From DQ towards DQG, one inequality at a time: the H₅⁻ bipyramid at 1 Å, (6e, 5o)

The 5 protons form a trigonal bipyramid (apexes last), whose edges all have the length 1 Å. H is the Coulomb Hamiltonian of 6 electrons in all 5 orbitals of STO-6G, taken as natural orbitals of the lowest ¹A₁. This finite model is defined by its integrals in double precision, and its lower bounds say nothing about the continuum.

Orbitals (C2v labels; main atomic weights):
1 (a₁): σ; H1 1s 36%, H4/H5 1s 35%
2 (b₂): nonbonding; H4/H5 1s 100%
3 (a₁): σ*; H2/H3 1s 63%, H1 1s 36%
4 (b₁): σ*
5 (a₁): σ*; H4/H5 1s 64%, H1 1s 28%

The determinant Φ with occupations |22200⟩ lies at −1.5893 hartree. E is H's lowest singlet eigenvalue, in millihartree (mEh) from there, and −E will be called the correlation energy. Starting from the DQ lower bound, how much does each short violated inequality of type G buy?

Energy bounds are rounded outwards (lower ones down, upper ones up). The gaps and percentages that follow come from the printed numbers.

⟨H⟩ is linear in the one- and two-electron density matrices (the moments), so its minimum under conditions that every state obeys is a lower bound, here certified in interval arithmetic. The minimizing moments are called the optimum. With annihilators a, occupations n = a†a and their total N, ⟨B†B⟩ ≥ 0 for any linear combination B of monomials aa (D), a†a† (Q) or a†a (G). The moments are spin-invariant, and obey the sum rules ⟨X(N − 6)⟩ = ⟨XS_z⟩ = 0 for X = 1 or a†a.

Full CI (19 ¹A₁ functions) gives a state Ψ with the leading weights |22200⟩ 0.505, |22020⟩ 0.467, |20022⟩ 0.011, |20202⟩ 0.0095, |22002⟩ 0.0019, |12102⟩ 0.0018 and occupations 1.993, 1.958, 1.034, 0.962, 0.053. With such a weight, Φ may lie well above the Hartree–Fock determinant, which would make relative gaps look smaller. Another singlet has practically the same energy, so an optimum may resemble a mixture of states more than Ψ. Ψ proves E ≤ −175.5 and is numerically exact, so a lower bound's gap to that is its own slack. DQ gives E ≥ −231.2, a gap of 32% of the correlation energy, and DQG gives E ≥ −195.7 (12%, in 0.09 s). Each step below finds a few monomials that expose a violation in the last optimum, imposes the condition on all their combinations (a small block of its matrix), and minimizes again. Progress is given as a share of the way from DQ to DQG. Moments are uncertified, and those of the DQ optimum include the occupations 1.914, 1.829, 1.001, 1.026, 0.229.

Step 1. The optimum violates G on orbitals 2 [nonbonding] and 5 [σ*]. Take B₁ = a†₅↓a₂↓ and B₂ = a†₂↑a₅↑.
rounded mean of | Ψ | DQ
B₁†B₁ = n₂↓(1−n₅↓) = n₂↓ − n₂↓n₅↓ | 0.973 | 0.828
B₂†B₂ = (1−n₂↑)n₅↑ = n₅↑ − n₂↑n₅↑ | 0.021 | 0.028
B₁†B₂ = a†₂↓a₅↓a†₂↑a₅↑ = a†₂↑a†₂↓a₅↓a₅↑ | −0.142 | −0.250
In the last column the cross term's size exceeds the Cauchy–Schwarz limit √(0.828×0.028) = 0.152. For B = B₁ + 3B₂, ⟨B†B⟩ = 0.828 + 9×0.028 − 6×0.250 = −0.420, against 0.310 in Ψ. Then E ≥ −226.2, up by 5.0, and 14% of the way.

Step 2. The optimum violates G on orbitals 4, 5 [σ*]. For B = a†₄↑a₅↓, B†B = (1−n₄↑)n₅↓ = n₅↓ − n₄↑n₅↓ has the mean 0.014 in Ψ, but −0.012 in that optimum. Then E ≥ −225.1, up by 1.1, and 17% of the way.

Step 3. The optimum violates G on orbitals 1 [σ] and 4, 5 [σ*]. Take B₁ = a†₄↑a₅↓ and B₂ = a†₁↑a₄↓.
rounded mean of | Ψ | after step 2
B₁†B₁ = (1−n₄↑)n₅↓ = n₅↓ − n₄↑n₅↓ | 0.014 | 0.000
B₂†B₂ = (1−n₁↑)n₄↓ = n₄↓ − n₁↑n₄↓ | 0.002 | −0.001
B₁†B₂ = a†₅↓a₄↑a†₁↑a₄↓ = −a†₁↑a†₅↓a₄↓a₄↑ | −0.001 | 0.029
The last column's −0.001 for B₂ is already impossible, and the cross term makes it worse. For B = B₁ − B₂, ⟨B†B⟩ = 0.000 − 0.001 − 2×0.029 = −0.059, against 0.018 in Ψ. Then E ≥ −223.0, up by 2.1, and 23% of the way.

Step 4. The optimum violates G on orbitals 1 [σ] and 3, 5 [σ*]. Take B₁ = a†₃↑a₃↓, B₂ = a†₃↑a₅↓ and B₃ = a†₁↑a₃↓.
rounded mean of | Ψ | after step 3
B₁†B₁ = (1−n₃↑)n₃↓ = n₃↓ − n₃↑n₃↓ | 0.001 | 0.173
B₂†B₂ = (1−n₃↑)n₅↓ = n₅↓ − n₃↑n₅↓ | 0.015 | 0.069
B₃†B₃ = (1−n₁↑)n₃↓ = n₃↓ − n₁↑n₃↓ | 0.002 | 0.036
B₁†B₂ = (1 − n₃↑)a†₃↓a₅↓ | 0.000 | 0.116
B₁†B₃ = −n₃↓a†₁↑a₃↑ | −0.001 | −0.088
B₂†B₃ = a†₅↓a₃↑a†₁↑a₃↓ = −a†₁↑a†₅↓a₃↓a₃↑ | −0.001 | −0.016
For B = B₁ − B₂ + B₃, the last column gives ⟨B†B⟩ = 0.173 + 0.069 + 0.036 − 2×0.116 − 2×0.088 + 2×0.016 = −0.098, against 0.018 in Ψ. Then E ≥ −218.7, up by 4.3, and 35% of the way.

Step 5. The optimum violates G on orbitals 1 [σ], 2 [nonbonding] and 5 [σ*]. Take B₁ = a†₅↓a₂↓, B₂ = a†₂↑a₁↑ and B₃ = a†₂↑a₅↑.
rounded mean of | Ψ | after step 4
B₁†B₁ = n₂↓(1−n₅↓) = n₂↓ − n₂↓n₅↓ | 0.973 | 0.847
B₂†B₂ = n₁↑(1−n₂↑) = n₁↑ − n₁↑n₂↑ | 0.021 | 0.046
B₃†B₃ = (1−n₂↑)n₅↑ = n₅↑ − n₂↑n₅↑ | 0.021 | 0.041
B₁†B₂ = a†₂↓a₅↓a†₂↑a₁↑ = a†₂↑a†₂↓a₅↓a₁↑ | 0.000 | −0.015
B₁†B₃ = a†₂↓a₅↓a†₂↑a₅↑ = a†₂↑a†₂↓a₅↓a₅↑ | −0.142 | −0.187
B₂†B₃ = (1 − n₂↑)a†₁↑a₅↑ | 0.000 | −0.035
For B = B₁ + 2B₂ + 3B₃, the last column gives ⟨B†B⟩ = 0.847 + 4×0.046 + 9×0.041 − 4×0.015 − 6×0.187 − 12×0.035 = −0.202, against 0.394 in Ψ. Then E ≥ −211.4, up by 7.3, and 56% of the way.

Step 6. The optimum violates G on orbitals 1 [σ], 2 [nonbonding] and 3 [σ*]. Take B₁ = a†₃↑a₃↓, B₂ = a†₁↑a₃↓ and B₃ = a†₂↑a₂↓.
rounded mean of | Ψ | after step 5
B₁†B₁ = (1−n₃↑)n₃↓ = n₃↓ − n₃↑n₃↓ | 0.001 | 0.203
B₂†B₂ = (1−n₁↑)n₃↓ = n₃↓ − n₁↑n₃↓ | 0.002 | 0.034
B₃†B₃ = (1−n₂↑)n₂↓ = n₂↓ − n₂↑n₂↓ | 0.000 | 0.020
B₁†B₂ = −n₃↓a†₁↑a₃↑ | −0.001 | −0.075
B₁†B₃ = a†₃↓a₃↑a†₂↑a₂↓ = a†₂↑a†₃↓a₃↑a₂↓ | 0.000 | −0.045
B₂†B₃ = a†₃↓a₁↑a†₂↑a₂↓ = −a†₂↑a†₃↓a₂↓a₁↑ | 0.000 | −0.004
For B = B₁ + 2B₂ + 2B₃, the last column gives ⟨B†B⟩ = 0.203 + 4×0.034 + 4×0.020 − 4×0.075 − 4×0.045 − 8×0.004 = −0.093, against 0.005 in Ψ. Then E ≥ −211.1, up by 0.3, and 57% of the way.

Step 7. The optimum violates G on orbitals 2 [nonbonding] and 3, 4, 5 [σ*]. Take B₁ = a†₄↑a₄↓, B₂ = a†₃↑a₅↓ and B₃ = a†₂↑a₂↓.
rounded mean of | Ψ | after step 6
B₁†B₁ = (1−n₄↑)n₄↓ = n₄↓ − n₄↑n₄↓ | 0.000 | 0.305
B₂†B₂ = (1−n₃↑)n₅↓ = n₅↓ − n₃↑n₅↓ | 0.015 | 0.075
B₃†B₃ = (1−n₂↑)n₂↓ = n₂↓ − n₂↑n₂↓ | 0.000 | 0.022
B₁†B₂ = a†₄↓a₄↑a†₃↑a₅↓ = −a†₃↑a†₄↓a₅↓a₄↑ | 0.000 | −0.119
B₁†B₃ = a†₄↓a₄↑a†₂↑a₂↓ = a†₂↑a†₄↓a₄↑a₂↓ | 0.000 | −0.042
B₂†B₃ = a†₅↓a₃↑a†₂↑a₂↓ = a†₂↑a†₅↓a₃↑a₂↓ | 0.000 | −0.013
For B = B₁ + 2B₂ + 2B₃, the last column gives ⟨B†B⟩ = 0.305 + 4×0.075 + 4×0.022 − 4×0.119 − 4×0.042 − 8×0.013 = −0.055, against 0.060 in Ψ. Then E ≥ −210.8, up by 0.3, and 57% of the way.

Step 8. The optimum violates G on orbitals 1 [σ] and 4, 5 [σ*]. Take B₁ = a†₅↑a₄↓, B₂ = a†₁↑a₄↓ and B₃ = a†₄↑a₅↓.
rounded mean of | Ψ | after step 7
B₁†B₁ = n₄↓(1−n₅↑) = n₄↓ − n₄↓n₅↑ | 0.4681 | 0.3738
B₂†B₂ = (1−n₁↑)n₄↓ = n₄↓ − n₁↑n₄↓ | 0.0019 | 0.0019
B₃†B₃ = (1−n₄↑)n₅↓ = n₅↓ − n₄↑n₅↓ | 0.0140 | 0.0012
B₁†B₂ = −n₄↓a†₁↑a₅↑ | 0.0090 | 0.0314
B₁†B₃ = a†₄↓a₅↑a†₄↑a₅↓ = −a†₄↑a†₄↓a₅↓a₅↑ | −0.0298 | −0.0269
B₂†B₃ = a†₄↓a₁↑a†₄↑a₅↓ = −a†₄↑a†₄↓a₅↓a₁↑ | −0.0010 | 0.0015
For B = B₁ − 4B₂ + 4B₃, the last column gives ⟨B†B⟩ = 0.3738 + 16×0.0019 + 16×0.0012 − 8×0.0314 − 8×0.0269 − 32×0.0015 = −0.0910, against 0.4441 in Ψ. Then E ≥ −210.1, up by 0.7, and 59% of the way.

Step 9. The optimum violates G on orbitals 1 [σ] and 4, 5 [σ*]. Take B₁ = a†₄↑a₁↓ and B₂ = a†₄↑a₅↓.
rounded mean of | Ψ | after step 8
B₁†B₁ = n₁↓(1−n₄↑) = n₁↓ − n₁↓n₄↑ | 0.5175 | 0.4614
B₂†B₂ = (1−n₄↑)n₅↓ = n₅↓ − n₄↑n₅↓ | 0.0140 | 0.0010
B₁†B₂ = (1 − n₄↑)a†₁↓a₅↓ | 0.0090 | 0.0340
In the last column the cross term's size exceeds the Cauchy–Schwarz limit √(0.4614×0.0010) = 0.0215. For B = B₁ − 10B₂, ⟨B†B⟩ = 0.4614 + 100×0.0010 − 20×0.0340 = −0.1186, against 1.7375 in Ψ. Then E ≥ −210.0, up by 0.1, and 60% of the way.

Step 10. The optimum violates G on orbitals 1 [σ], 2 [nonbonding] and 3 [σ*]. Take B₁ = a†₃↑a₂↑, B₂ = a†₁↑a₂↑ and B₃ = a†₁↓a₂↓.
rounded mean of | Ψ | after step 9
B₁†B₁ = n₂↑(1−n₃↑) = n₂↑ − n₂↑n₃↑ | 0.4714 | 0.4849
B₂†B₂ = (1−n₁↑)n₂↑ = n₂↑ − n₁↑n₂↑ | 0.0036 | 0.0192
B₃†B₃ = (1−n₁↓)n₂↓ = n₂↓ − n₁↓n₂↓ | 0.0036 | 0.0192
B₁†B₂ = −n₂↑a†₁↑a₃↑ | 0.0004 | −0.0865
B₁†B₃ = a†₂↑a₃↑a†₁↓a₂↓ = a†₁↓a†₂↑a₃↑a₂↓ | 0.0000 | 0.0021
B₂†B₃ = a†₂↑a₁↑a†₁↓a₂↓ = −a†₁↓a†₂↑a₂↓a₁↑ | 0.0000 | −0.0120
For B = B₁ + 5B₂ + 3B₃, the last column gives ⟨B†B⟩ = 0.4849 + 25×0.0192 + 9×0.0192 − 10×0.0865 + 6×0.0021 − 30×0.0120 = −0.0747, against 0.5978 in Ψ. Then E ≥ −209.9, up by 0.1, and 60% of the way.

Some later steps, taken in the same way:
step | type | the block's lowest eigenvalue | E ≥ | of the way | gap over −E
12 | G | −0.00098 | −209.8 | 60% | 20%

At step 10, withdrawing the block of step 1, 2, 3, 4, 5, 6, 7, 8, 9 or 10 would cost under 0.1, under 0.1, under 0.1, 2.2, 6.4, 0.5, 0.1, 0.8, 0.1 or 0.1 mEh. After step 12 the search finds nothing more to add. After step 12, the whole matrix still has an eigenvalue of −0.043 in G.